Eleven spin-polarized fermions on Haldane's sphere at 2l = 21 with dipolar repulsion

N = 11 spin-polarized fermions share the 22 orbitals of one Landau level on a sphere, a finite shell with l = 21/2. That is one flux quantum above the value 2l = 2 N − 2 of the composite-fermion liquid ν = 1/2 state. With n_m the number of pairs of angular momentum 2l − m (m odd), and Haldane's pseudopotentials V_m as coefficients,
H = 2.483 n₁ + 0.3341 n₃ + 0.1579 n₅ + 0.101 n₇ + 0.0745 n₉ + 0.06 n₁₁ + 0.0512 n₁₃ + 0.0457 n₁₅ + 0.0422 n₁₇ + 0.0402 n₁₉ + 0.0394 n₂₁.
These are the rounded values for 10/r³ in the n = 0 Landau level, with r the chord in magnetic lengths ℓ and radius √(21/2). There is no neutralizing background. Bound the ground-state energy E.

Bounds are rounded outwards (lower ones down, upper ones up), and the certificate's constant down. Gaps come from the printed numbers, and the shares of the excess are rounded to sum to 100%.

The 11 numbers n_m ≥ 0 sum to 55. Spread evenly over the pair states they give 30.36, the mean energy of all 705,432 states. The occupations 1000011111100000011110 of the L_z orbitals give E ≤ 22.63. An unrestricted determinant (0.3 s) gives E ≤ 21.91. The best vector in 18,084 occupation states (0.9 s) gives E ≤ 18.30. Gaps to the best upper bound are given as shares of the 12.06 gained below that mean.

Minimizing ⟨H⟩ over mean n_m, under conditions that every state obeys, bounds E from below. The rank-k density multipole has the square G_k = 11 + 2 Σ R_k(m) n_m ≥ 0, where the 6j symbol in R_k(m) = 22(−1)^m{21/2 21/2 21−m; 21/2 21/2 k} makes it a polynomial in x = (21 − m)(22 − m)/241.5 − 1: R₁ = x, R₂ = (483 x² + 2 x − 161)/320.
With G₁ alone, the minimum 5.92 has n₅ ≈ 6.52 and n₇ ≈ 48.48, where R₁ ≈ 0.126, −0.130 and G₁ = 0. Dually, with rounded multipliers, every V_m ≥ 0.1299 + 0.2216 R₁, and Σ R_k n_m ≥ −5.5, so E ≥ 55·0.1299 − 5.5·0.2216 ≥ 5.92.
With G₁ and G₂ alone, the minimum 8.42 has n₃ ≈ 7.21, n₅ ≈ 34.88 and n₂₁ ≈ 12.91, where R₂ ≈ −0.239, −0.478, 1.000 and G₁ = G₂ = 0. Dually, again with rounded multipliers, every V_m ≥ 0.2180 + 0.4139 R₁ + 0.2352 R₂, so E ≥ 55·0.2180 − 5.5·0.6491 ≥ 8.41.
With G₁, …, G₃ alone, the minimum 10.18 has n₃ ≈ 22.94, n₅ ≈ 7.64, n₁₁ ≈ 7.21 and n₁₃ ≈ 17.21, where R₃ ≈ −0.454, −0.198, 0.420, 0.197 and G₁ = G₂ = G₃ = 0.
With G₁, …, G₄ alone, the minimum 10.85 has n₁ ≈ 0.233, n₃ ≈ 25.31, n₉ ≈ 9.90, n₁₁ ≈ 15.07 and n₂₁ ≈ 4.49, where R₄ ≈ −0.362, −0.180, −0.010, −0.349, 1.000 and G₁ = G₂ = G₃ = G₄ = 0.
Each row gives the bound, and the multipole that its minimum violates most, both from unrounded n_m.
conditions | E ≥ | gap | worst multipole | time
G_k, k ≤ 1 | 5.92 | 103% | G₂ = −42 | <1 ms
G_k, k ≤ 2 | 8.42 | 82% | G₁₃ = −37 | <1 ms
G_k, k ≤ 3 | 10.18 | 67% | G₄ = −12 | <1 ms
G_k, k ≤ 4 | 10.85 | 62% | G₁₁ = −15 | <1 ms
G_k, k ≤ 5 | 10.85 | 62% | G₁₁ = −15 | <1 ms
G_k, k ≤ 6 | 10.85 | 62% | G₁₁ = −15 | 1 ms
G_k, k ≤ 8 | 10.85 | 62% | G₁₁ = −15 | 1 ms
G_k, k ≤ 10 | 11.53 | 56% | G₁₁ = −9.0 | 2 ms
G_k, k ≤ 12 | 12.62 | 47% | all ≥ 0 | 2 ms

A rounded certificate for the full linear program subtracts
0.9 G₁ + 0.835 G₂ + 0.482 G₃ + 0.139 G₄ + 0.072 G₉ + 0.196 G₁₀ + 0.268 G₁₁ + 0.153 G₁₂
from H, leaving the constant −33.4950 and pair energies ≥ 0.8374. So E ≥ 55·0.8374 − 33.4950 ≥ 12.56. The best trial state's excess of 5.74 over that sits, by unrounded values, in G₃ (22%), G₂ (18%), G₄ (15%), G₁₁ (14%), G₁₀ (10%) and G₁₂ (10%), with the other 11% in smaller terms. The unrounded certificate, which isn't printed, proves the stronger 12.62.

For cubic O, O†O + OO† has no three-body part, so it constrains the n_m too. Its positivity for O = a†a†a† (T1: 27 blocks up to 4×4, 30 ms) gives 15.52 (gap 23%). Adding O = a†a†a (T2: 31 blocks up to 11×11, 0.1 s) gives 17.19 (gap 9.2%). In all, 17.19 ≤ E ≤ 18.30, with the lower bound from the run with T2, whose own certificate isn't printed.

The mean n_m for m ≤ 19 at each optimum, and the structure factor from all the unrounded n_m (uncertified):
m | x | spread evenly | linear program | + T1, T2 | best trial
1 | 0.74 | 9.76 | 1.27 | 3.67 | 4.22
3 | 0.42 | 8.81 | 20.77 | 15.04 | 14.10
5 | 0.13 | 7.86 | 5.40 | 7.79 | 7.50
7 | −0.13 | 6.90 | 1.11 | 4.61 | 5.40
9 | −0.35 | 5.95 | 8.25 | 5.93 | 6.60
11 | −0.54 | 5.00 | 6.83 | 6.65 | 6.29
13 | −0.70 | 4.05 | 7.14 | 4.83 | 4.27
15 | −0.83 | 3.10 | 0 | 3.19 | 2.70
17 | −0.92 | 2.14 | 3.01 | 1.91 | 2.07
19 | −0.98 | 1.19 | 0 | 1.14 | 1.48
G_k/11 for k = 1, …, 12, linear program: 0, 0, 0, 0, 1.62, 2.71, 0.99, 0.53, 0, 0, 0, 0.
+ T1, T2: 0.00, 0.08, 0.21, 0.40, 1.43, 1.59, 0.89, 0.58, 0.39, 0.24, 0.20, 0.30.
Best trial: 0.01, 0.11, 0.24, 0.57, 1.13, 1.56, 0.86, 0.58, 0.39, 0.28, 0.26, 0.34.

Adding ⟨H⟩ ≤ 18.3 and extremizing each quantity proves that every ground state has 3.66 ≤ ⟨n₁⟩ ≤ 4.29, 13.30 ≤ ⟨n₃⟩ ≤ 15.58, 8.65 ≤ ⟨G₆⟩ ≤ 23.85 and G₁ ≤ 1.38. As L(L + 1) = 120.75 G₁, its angular momentum is L ≤ 23/2, out of a possible 121/2.